Effective mass along ∇x from the ground state's density, in a simple cubic lattice with space group Pm3̄n

In the infinite continuum, H = −∇² + (∇²√ρ)/√ρ has ground state √ρ, where

ρ = 1 + 0.1 C₁ − 0.1 C₂
C₁ = cos 2x cos y − cos 2x cos z + cyclic
C₂ = cos 2x cos y cos z + cyclic

For small k along ∇x the lowest band is φ|k|². Bound φ = m/m*, which is also a mean-field condensate's superfluid fraction at this density. “+ cyclic” adds the two images, under x → y → z → x, of all the terms before it in its sum.

Bounds are rounded outwards (lower ones down, upper ones up). Percentages come from the printed numbers.

For periodic u, the state √ρ exp(iκ(x + u)) has energy κ²J, where J = ⟨ρ|∇(x + u)|²⟩ is a mean over the cell. The best u is exact to order κ², so φ = min J. Subdividing the cell proves 0.49 ≤ ρ ≤ 1.31, so φ ≥ 0.49. By Cauchy–Schwarz, any conserved current also gives a lower bound. A uniform one gives φ ≥ 1/⟨1/ρ⟩ ≥ 0.97, and straight streamlines (Leggett) the mean of each line's harmonic mean, φ ≥ 0.98. At fixed x, ρ averages to 1, so no u(x) improves on φ ≤ 1.

Any u has a residual r = ∇·ρ∇(x + u), and correcting it would lower J by exactly ⟨r (−∇·ρ∇)⁻¹ r⟩. Replacing ρ there by its extremes puts the minimum between J − R/0.49 and J − R/1.31, where R = ⟨r (−∇²)⁻¹ r⟩. These 30 waves are needed, with −∇²f = tf:

wave | t | mean square
f₁ = sin 2x cos y − sin 2x cos z | 5 | 1/2
f₂ = sin x cos 2y − sin x cos 2z | 5 | 1/2
f₃ = sin 2x cos y cos z | 6 | 1/8
f₄ = sin x cos 2y cos z + sin x cos y cos 2z | 6 | 1/4
f₅ = sin x cos y + sin x cos z | 2 | 1/2
f₆ = sin 2x | 4 | 1/2
f₇ = sin 2x cos 2y + sin 2x cos 2z | 8 | 1/2
f₈ = sin 2x cos 2y cos z − sin 2x cos y cos 2z | 9 | 1/4
f₉ = sin 3x cos y + sin 3x cos z | 10 | 1/2
f₁₀ = sin x cos 3y + sin x cos 3z | 10 | 1/2
f₁₁ = sin x cos 3y cos z − sin x cos y cos 3z | 11 | 1/4
f₁₂ = sin 2x cos 2y cos 2z | 12 | 1/8
f₁₃ = sin 3x cos 2y − sin 3x cos 2z | 13 | 1/2
f₁₄ = sin 2x cos 3y − sin 2x cos 3z | 13 | 1/2
f₁₅ = sin 3x cos 2y cos z + sin 3x cos y cos 2z | 14 | 1/4
f₁₆ = sin 2x cos 3y cos z + sin 2x cos y cos 3z | 14 | 1/4
f₁₇ = sin x cos 3y cos 2z + sin x cos 2y cos 3z | 14 | 1/4
f₁₈ = sin 4x | 16 | 1/2
f₁₉ = sin 4x cos y − sin 4x cos z | 17 | 1/2
f₂₀ = sin 2x cos 3y cos 2z − sin 2x cos 2y cos 3z | 17 | 1/4
f₂₁ = sin 4x cos y cos z | 18 | 1/8
f₂₂ = sin 3x cos 3y + sin 3x cos 3z | 18 | 1/2
f₂₃ = sin x cos 4y cos z + sin x cos y cos 4z | 18 | 1/4
f₂₄ = sin 3x cos 3y cos z − sin 3x cos y cos 3z | 19 | 1/4
f₂₅ = sin 4x cos 2y + sin 4x cos 2z | 20 | 1/2
f₂₆ = sin 2x cos 4y + sin 2x cos 4z | 20 | 1/2
f₂₇ = sin 4x cos 2y cos z − sin 4x cos y cos 2z | 21 | 1/4
f₂₈ = sin 2x cos 4y cos z − sin 2x cos y cos 4z | 21 | 1/4
f₂₉ = sin 3x cos 3y cos 2z + sin 3x cos 2y cos 3z | 22 | 1/4
f₃₀ = sin 4x cos 2y cos 2z | 24 | 1/8

∇x·∇C₁ = −2 f₁ + f₂ and ∇x·∇C₂ = −2 f₃ − f₄. So u = 0 has r = −0.2 f₁ + 0.1 f₂ + 0.2 f₃ + 0.1 f₄ and R = 0.2²×(1/2)/5 + 0.1²×(1/2)/5 + 0.2²×(1/8)/6 + 0.1²×(1/4)/6 ≈ 0.006250, giving 0.9872 ≤ φ ≤ 0.9953. Next vary u in f₁, f₂ and f₃.

−∇·(C₁∇f₁) = 3 f₃ + (3/2) f₄ − (1/4) f₅ − 2 f₇ − (5/4) f₉ − (5/4) f₁₀ − 6 f₁₂ + (7/2) f₁₅ + (7/2) f₁₆ + 4 f₁₈ − 9 f₂₁ − (9/4) f₂₂ + (5/2) f₂₅
−∇·(C₂∇f₁) = −(1/2) f₂ + (5/4) f₁₁ − (3/2) f₁₃ − 2 f₁₉ + (9/4) f₂₄ + (5/2) f₂₇
−∇·(C₁∇f₂) = (1/4) f₅ − f₆ + (5/4) f₉ − (5/4) f₁₀ + 6 f₁₂ − (7/2) f₁₅ − (7/2) f₁₇ + (9/4) f₂₂ + (9/2) f₂₃ − (5/2) f₂₆
−∇·(C₂∇f₂) = −(1/2) f₁ − f₈ − (5/4) f₁₁ + 2 f₂₀ + (9/4) f₂₄ + (5/2) f₂₈
−∇·(C₁∇f₃) = (3/4) f₁ − (5/4) f₈ − (3/2) f₁₁ + (7/4) f₁₄ − (9/4) f₁₉ + (9/4) f₂₀ − (5/2) f₂₄ + (11/4) f₂₇
−∇·(C₂∇f₃) = (3/8) f₄ + (1/8) f₅ + (5/8) f₉ + (5/8) f₁₀ + (7/8) f₁₅ + (7/8) f₁₇ + f₁₈ + (9/8) f₂₂ + (5/4) f₂₅ + (11/8) f₂₉ + (3/2) f₃₀

With coefficients c₁, c₂ and c₃, J = 1 + 0.2 c₁ − 0.1 c₂ − 0.05 c₃ + 2.5 c₁² + 0.05 c₁c₂ + 0.075 c₁c₃ + 2.5 c₂² + 0.75 c₃². Near its minimum, u = −0.041 f₁ + 0.02 f₂ + 0.035 f₃ has J ≈ 0.994023 and
r = 0.001375 f₁ + 0.00205 f₂ + 0.0023 f₃ + 0.1074625 f₄ − 0.0010875 f₅ + 0.002 f₆ − 0.0082 f₇ + 0.002375 f₈ − 0.0054375 f₉ − 0.0004375 f₁₀ − 0.002375 f₁₁ − 0.0366 f₁₂ + 0.00615 f₁₃ − 0.006125 f₁₄ + 0.0244125 f₁₅ + 0.01435 f₁₆ + 0.0100625 f₁₇ + 0.0199 f₁₈ + 0.016075 f₁₉ − 0.003875 f₂₀ − 0.0369 f₂₁ − 0.0097875 f₂₂ − 0.009 f₂₃ + 0.004025 f₂₄ + 0.014625 f₂₅ + 0.005 f₂₆ − 0.019875 f₂₇ + 0.005 f₂₈ + 0.0048125 f₂₉ + 0.00525 f₃₀.
Then R ≈ 0.000567 (its largest parts being 85% from f₄, 2.5% from f₁₂ and 2.2% from f₁₈), so 0.99286 ≤ φ ≤ 0.99360. The best u has the symmetry of ∇x·∇ρ, and all such waves up to a cutoff give:

symmetrized waves in u | J ≤ | φ ≥ | φ ≤ | width/(1 − φ) | time
6 with t ≤ 6 | 0.99355 | 0.99335 | 0.99348 | 2.0% | 1 ms
14 with t ≤ 13 | 0.993517 | 0.993373 | 0.993464 | 1.4% | 11 ms
32 with t ≤ 22 | 0.9934397 | 0.9934347 | 0.9934379 | 0.049% | 5 ms
72 with t ≤ 40 | 0.99343724 | 0.99343646 | 0.99343695 | 0.0075% | 18 ms
160 with t ≤ 68 | 0.99343682 | 0.99343678 | 0.99343681 | 0.00046% | 14 ms

So 1.00660655 ≤ m*/m ≤ 1.00660659. Second order in ρ − 1 gives 1 − 0.006250, which is provably too high, by about 4.8% of 1 − φ.

Changing the modulation gives:

ρ | second order | certified φ
1 + 0.05 C₁ − 0.05 C₂ | 0.99844 | [0.99840, 0.99841]
1 − 0.05 C₁ + 0.05 C₂ | 0.99844 | [0.99845, 0.99846]
1 − 0.1 C₂ | 0.99875 | [0.99873, 0.99874]
1 + 0.1 C₁ | 0.99500 | [0.99493, 0.99494]